Is the CCSD density matrix that of any state? BrCl, (10e, 10o)

The bond length is set to 2.17 Å. H is the Coulomb Hamiltonian of 10 electrons in the 10 natural orbitals of a ¹A₁ CASSCF/cc-pVTZ solution, with 21 inner orbitals (12 a₁, 1 a₂, 4 b₁, 4 b₂) kept full. This finite model is defined by its integrals in double precision, and its lower bounds say nothing about the continuum.

Orbitals (C2v labels; main atomic weights; outer means beyond the valence shells):
1 (b₁), 2 (b₂): Br 4pπ
3 (b₁), 4 (b₂): Cl 3pπ
5 (a₁): σ; Cl 3p 52%, Br 4p 26%
6 (a₁): σ*; Br 4p 32%, Cl 3p 32%, non-valence 32%
7 (a₁), 8 (a₂): outer Cl dδ
9 (b₁), 10 (b₂): outer Cl dπ

The determinant Φ with occupations |2222200000⟩ lies at −3031.9559 hartree. E is H's lowest singlet eigenvalue, in millihartree (mEh) from there, and −E will be called the correlation energy. Which positivity conditions do the CCSD moments break, and does that take the CCSD energy below E?

Energy bounds are rounded outwards (lower ones down, upper ones up), and the Hartree–Fock, MP2, CCSD and CCSD(T) energies towards E. The bounds' gaps, and the percentages that follow, come from the printed numbers.

⟨H⟩ is linear in the one- and two-electron density matrices (the moments), so its minimum under conditions that every state obeys is a lower bound, here certified in interval arithmetic. The minimizing moments are called the optimum. With annihilators a, occupations n = a†a and their total N, ⟨B†B⟩ ≥ 0 for any linear combination B of monomials aa (D), a†a† (Q) or a†a (G). For aaa (T1) or a†aa (T2), the three-electron terms cancel in ⟨B†B + BB†⟩ ≥ 0. The moments are spin-invariant, and obey the sum rules ⟨X(N − 10)⟩ = ⟨XS_z⟩ = 0 for X = 1 or a†a.

Full CI (4,956 ¹A₁ functions) gives a state Ψ with the leading weights |2222200000⟩ 0.947, |2222020000⟩ 0.0089, |2211201100⟩ 0.0053, |2212110010⟩ 0.0049, |2221110001⟩ 0.0049, |2211200011⟩ 0.0027. Ψ proves E ≤ −102.615 and is numerically exact, so a lower bound's gap to that is its own slack. MP2, CCSD (iterated from the CISD amplitudes) and CCSD(T) are floating-point values for the same H, on the restricted Hartree–Fock solution that Φ relaxes to. Its HOMO–LUMO gap is 0.66 hartree. In mEh from Φ, it lies at −0.421, MP2 at −89.641, CCSD at −102.012 and CCSD(T) at −102.267.

The CCSD moments are symmetrized matrix elements between its left (Λ) and right states. They obey the sum rules and give its energy, but since the two states differ, squares need not be positive. Like the optima, they are uncertified. In this selection, n with no arrow counts both spins, and S is an orbital's spin.
rounded mean of | Ψ | CCSD | DQG+T1+T2 | DQG
n₁, n₂ | 2.000 | 2.000 | 1.999 | 1.996
n₃, n₄ | 1.965 | 1.966 | 1.965 | 1.958
n₅ | 1.961 | 1.962 | 1.961 | 1.957
n₆ | 0.037 | 0.036 | 0.038 | 0.044
n₇, n₈ | 0.019 | 0.018 | 0.019 | 0.024
n₉, n₁₀ | 0.017 | 0.017 | 0.017 | 0.021
a†₆↑a†₆↓a₅↓a₅↑ | −0.095 | −0.094 | −0.095 | −0.106
a†₉↑a†₉↓a₃↓a₃↑ | −0.044 | −0.044 | −0.044 | −0.051
a†₇↑a†₇↓a₃↓a₃↑ | −0.044 | −0.044 | −0.044 | −0.061
S₅·S₆ | −0.008 | −0.008 | −0.008 | −0.009
S₃·S₉ | −0.005 | −0.005 | −0.005 | −0.006

An eigenvalue is the least value of a condition's mean square over B with coefficients of norm 1. For the CCSD moments:
condition | eigenvalue | its operator B
D | −0.00004 | 0.49 a₉↓a₉↑ + 0.49 a₁₀↓a₁₀↑ + 0.45 a₇↓a₇↑ + 0.45 a₈↓a₈↑ − 0.34 a₆↓a₆↑ + …
Q | −0.00001 | 0.70 a†₃↑a†₅↓ + 0.70 a†₃↓a†₅↑ + …
G | −0.00003 | 0.70 a†₅↑a₆↓ + 0.50 a†₃↑a₉↓ − 0.50 a†₄↑a₁₀↓ + …
T1 | −0.00003 | 0.40 a₉↓a₆↑a₁↑ + 0.40 a₉↑a₆↓a₁↑ + 0.40 a₉↑a₆↑a₁↓ + 0.40 a₁₀↓a₆↑a₂↑ + 0.40 a₁₀↑a₆↓a₂↑ + …
T2 | −0.00001 | 0.34 n₆↓a₆↑ + 0.24 a†₅↓a₆↓a₅↑ − 0.24 a†₇↓a₇↑a₆↓ − 0.24 a†₈↓a₈↑a₆↓ + 0.24 a†₃↓a₆↓a₃↑ + …

CCSD violates D, for example on orbitals 1 [Br 4pπ], 3 [Cl 3pπ], 5 [σ], 6 [σ*] and 9 [outer Cl dπ]. Take B₁ = a₅↑a₁↑, B₂ = a₅↑a₃↑ and B₃ = a₉↑a₆↑.
rounded mean of | Ψ | CCSD
B₁†B₁ = n₁↑n₅↑ | 0.980371 | 0.980878
B₂†B₂ = n₃↑n₅↑ | 0.965312 | 0.965747
B₃†B₃ = n₆↑n₉↑ | 0.001453 | 0.001245
B₁†B₂ = n₅↑a†₁↑a₃↑ | 0.000205 | 0.000228
B₁†B₃ = a†₁↑a†₅↑a₉↑a₆↑ | −0.006618 | −0.006390
B₂†B₃ = a†₃↑a†₅↑a₉↑a₆↑ | −0.034925 | −0.034459
For B = B₁ + 4B₂ + 108B₃, the last column gives ⟨B†B⟩ = 0.980878 + 16×0.965747 + 11664×0.001245 + 8×0.000228 − 216×0.006390 − 864×0.034459 = −0.196482, against 1.770107 in Ψ.

CCSD violates G, for example on orbitals 5 [σ] and 6 [σ*]. Take B₁ = a†₆↑a₅↓ and B₂ = a†₅↑a₆↓.
rounded mean of | Ψ | CCSD
B₁†B₁ = n₅↓(1−n₆↑) = n₅↓ − n₅↓n₆↑ | 0.971372 | 0.971954
B₂†B₂ = (1−n₅↑)n₆↓ = n₆↓ − n₅↑n₆↓ | 0.009432 | 0.008992
B₁†B₂ = a†₅↓a₆↑a†₅↑a₆↓ = −a†₅↑a†₅↓a₆↓a₆↑ | 0.094647 | 0.093525
In the last column the cross term's size exceeds the Cauchy–Schwarz limit √(0.971954×0.008992) = 0.093487. For B = 2B₁ − 21B₂, ⟨B†B⟩ = 4×0.971954 + 441×0.008992 − 84×0.093525 = −0.002812, against 0.094652 in Ψ.

CCSD violates T1, for example on orbitals 1 [Br 4pπ], 3 [Cl 3pπ], 5 [σ], 6 [σ*] and 9 [outer Cl dπ]. Take B₁ = a₅↑a₃↑a₁↑ and B₂ = a₉↑a₆↑a₁↑ (braces are anticommutators).
rounded mean of | Ψ | CCSD
{B₁†, B₁} = n₁↑n₃↑n₅↑ + (1−n₁↑)(1−n₃↑)(1−n₅↑) = 1 − n₁↑ − n₃↑ − n₅↑ + n₁↑n₃↑ + n₁↑n₅↑ + n₃↑n₅↑ | 0.965125 | 0.965574
{B₂†, B₂} = n₁↑n₆↑n₉↑ + (1−n₁↑)(1−n₆↑)(1−n₉↑) | 0.001420 | 0.001222
{B₁†, B₂} = [n₁↑ + (1−n₁↑)]a†₃↑a†₅↑a₉↑a₆↑ = a†₃↑a†₅↑a₉↑a₆↑ | −0.034925 | −0.034459
In the last column the cross term's size exceeds the Cauchy–Schwarz limit √(0.965574×0.001222) = 0.034350. For B = B₁ + 27B₂, ⟨B†B + BB†⟩ = 0.965574 + 729×0.001222 − 54×0.034459 = −0.004374, against 0.114355 in Ψ.

The lower bounds L are:
conditions | L | gap over −E | seconds
DQ | −625.494 | 510% | 0.3
DQG | −119.113 | 16% | 0.4
DQG+T1 | −110.246 | 7.4% | 1.0
DQG+T1+T2 | −103.042 | 0.42% | 7.7
Each comes with an identity ⟨H⟩ − L = a sum of squares, which holds for any moments that obey the sum rules. Split by condition, the certificates found give, in mEh:
certificate | moments | D | Q | G | T1 | T2 | rounding | ⟨H⟩ − L
DQ | Ψ | 219.253 | 303.624 | – | – | – | 0.002 | 522.879
DQ | CCSD | 220.087 | 303.394 | – | – | – | 0.001 | 523.482
DQG | Ψ | 6.323 | 0.845 | 9.328 | – | – | 0.002 | 16.498
DQG | CCSD | 6.181 | 0.831 | 10.089 | – | – | 0.000 | 17.101
DQG+T1 | Ψ | 1.149 | 0.181 | 1.586 | 4.714 | – | 0.001 | 7.631
DQG+T1 | CCSD | 1.004 | 0.210 | 2.560 | 4.459 | – | 0.001 | 8.234
DQG+T1+T2 | Ψ | 0.001 | 0.001 | 0.133 | 0.000 | 0.290 | 0.002 | 0.427
DQG+T1+T2 | CCSD | 0.000 | 0.007 | 0.339 | 0.000 | 0.683 | 0.001 | 1.030

CCSD is at least 0.603 mEh above E (about 0.59% of −E), although no state has its moments. CCSD(T) is at least 0.348 mEh above E (about 0.34% of −E). MP2 is at least 12.974 mEh above E (about 13% of −E).